The ground-state spin of Mn₄Fe₄ as a pair of butterflies linked at the bodies

Sites 1, 2, 5, 6 are Mn²⁺ (s = 5/2); sites 3, 4, 7, 8 are Fe³⁺ (s = 5/2). H = Σ J Sᵢ·Sⱼ over 12 bonds (model values, cm⁻¹):
J = 6 on 1–2, 1–5, 2–6, 5–6
J = 4 on 1–3, 1–4, 2–3, 2–4, 5–7, 5–8, 6–7, 6–8
Without diagonalizing, which total spin from 0 to 20 has the least energy E(S)? M is the total Sᶻ.

Bounds are rounded outwards (lower ones down, upper ones up). Differences and the percentage come from the printed bounds.

Lieb–Mattis fails on the loop 1–2–3–1, with its 3 antiferromagnetic bonds. A best collinear state turns 3, 4, 5, 6 down and frustrates 1–2, 5–6, for an energy −350 + 2×75 = −200 and |M| = 0.

S(A) sums the spins on the sites A, and a ⊗ b → c gives the sizes of two spins and of their sum. In a coupled state Sᵢ acts as gᵢS(A) (projection theorem), with g = 1 at first. Joining A to B adds the energy K times the product S(A)·S(B), where K = Σ J gᵢgⱼ over the bonds between them:
  Align S(3,6) to 5: g = 1/2.
  Align S(4,5) to 5: g = 1/2.
  Align S(7,8) to 5: g = 1/2.
  S₁ with S(4,5), 5/2 ⊗ 5 → 5/2: product (8.75 − 8.75 − 30)/2 = −15, K = 4×(1/2) + 6×(1/2) = 5, energy −75; g scales by (8.75 − 15)/8.75 = −5/7 and 12/7.
  S₂ with S(3,6), 5/2 ⊗ 5 → 5/2: product (8.75 − 8.75 − 30)/2 = −15, K = 4×(1/2) + 6×(1/2) = 5, energy −75; g scales by (8.75 − 15)/8.75 = −5/7 and 12/7.
  S(1,4,5) with S(2,3,6), 5/2 ⊗ 5/2 → 5: product (30 − 8.75 − 8.75)/2 = 6.25, K = 6×(−5/7)×(−5/7) + 2×4×(−5/7)×(6/7) + 6×(6/7)×(6/7) = 18/7, energy 225/14; g scales by 1/2 and 1/2.
  S(1…6) with S(7,8), 5 ⊗ 5 → 0: product (0 − 30 − 30)/2 = −30, K = 4×4×(3/7)×(1/2) = 24/7, energy −720/7.
So min E ≤ −2×75 + 225/14 − 720/7 = −3315/14, with S = 0. A matrix-product state certifies E(0) ≤ −253.39. Any sector with a lower bound above that is out.

Split H − 20.5M into solvable pieces, whose minima add up to a lower bound. M′ is a piece's own M:
  6 S₁·S₅ is least at 5/2 ⊗ 5/2 → 0: 6×(−8.75) = −52.5; likewise S₂·S₆
  S₁·S(3,4) − 5.5M′ is least at 5/2 ⊗ 5 → 9/2: −7 − 5.5×(9/2) = −31.75; likewise S₂·S(3,4), S₅·S(7,8) and S₆·S(7,8)
  1.5 S(1,2,3)² − 7.5M′ is least at spin 3/2: 1.5×3.75 − 7.5×(3/2) = −5.625; likewise S(1,2,4)², S(5,6,7)² and S(5,6,8)²
Bonds in several pieces get their full J: 2×3 = 6 on 1–2; 3 + 1 = 4 on 1–3 (and bonds equivalent by symmetry). The pieces' fields total 2×7.5 + 5.5 = 20.5 on 1, 2, 5, 6; 7.5 + 2×5.5 = 18.5 on 3, 4, 7, 8. The field missing on single spins costs at most 4×2×(5/2) = 20. Subtract the squares' s(s+1) terms, 157.5. The sum is −2×52.5 − 4×31.75 − 4×5.625 − 20 − 157.5 = −432, so at M = S, E(S) ≥ −432 + 20.5S. That reaches −253.39 at S ≈ 8.71, and excludes S ≥ 9.

A moment bound minimizes ⟨H⟩ requiring only ⟨O†O⟩ ≥ 0 for spin polynomials O of a given degree (at degree 3, scalars and vectors on connected sites), and that S² acts as S(S+1) in the moments used. Optimality adds two facts about a sector's lowest state: ⟨[H, Sᵢ·Sⱼ×Sₖ]⟩ = 0, and ⟨[O, [H, O]]⟩ ≥ 0 for O = Σ c Sᵢ·Sⱼ. Certified bounds on E(S) (costs are for S = 0), with a dash where one wasn't run:
S | multiplets | degree 1 (7 moments, <0.1 s) ≥ | degree 2 (67, <0.1 s) ≥ | + optimality (67, 0.1 s) ≥ | + degree 3 (258, 0.9 s) ≥ | trial ≤
0 | 2666 | −303.34 | −257.74 | −256.22 | −253.45 | −253.39
1 | 7700 | −302.14 | −256.66 | −255.24 | −252.31 | −252.13
2 | 11,900 | −299.74 | −254.43 | −253.07 | – | –
3 | 14,875 | −296.14 | −251.04 | – | – | –
4 | 16,429 | −291.34 | −246.46 | – | – | –
5 | 16,576 | −285.34 | −240.62 | – | – | –
6 | 15,520 | −278.14 | −233.48 | – | – | –
7 | 13,600 | −269.74 | −224.99 | – | – | –
8 | 11,200 | −260.14 | −214.87 | – | – | –
The spins not listed are already excluded.

Degree 1 removes none; degree 2 removes S = 3 to 8; optimality removes S = 2; degree 3 removes S = 1. E(0) is enclosed to 0.06 cm⁻¹ (0.024% of 253.39). So the ground state has S = 0, as the collinear state suggests. The lowest level of another spin lies between −253.07 + 253.39 = 0.32 and −252.13 + 253.45 = 1.32 cm⁻¹ higher.

Uncertified, symmetrized ⟨Sᵢ·Sⱼ⟩ at S = 0 in the last relaxation (trial state in brackets), for one bond of each symmetry class: −0.03 (−0.04) on 1–2, −5.13 (−5.13) on 1–3, −7.40 (−7.40) on 1–5.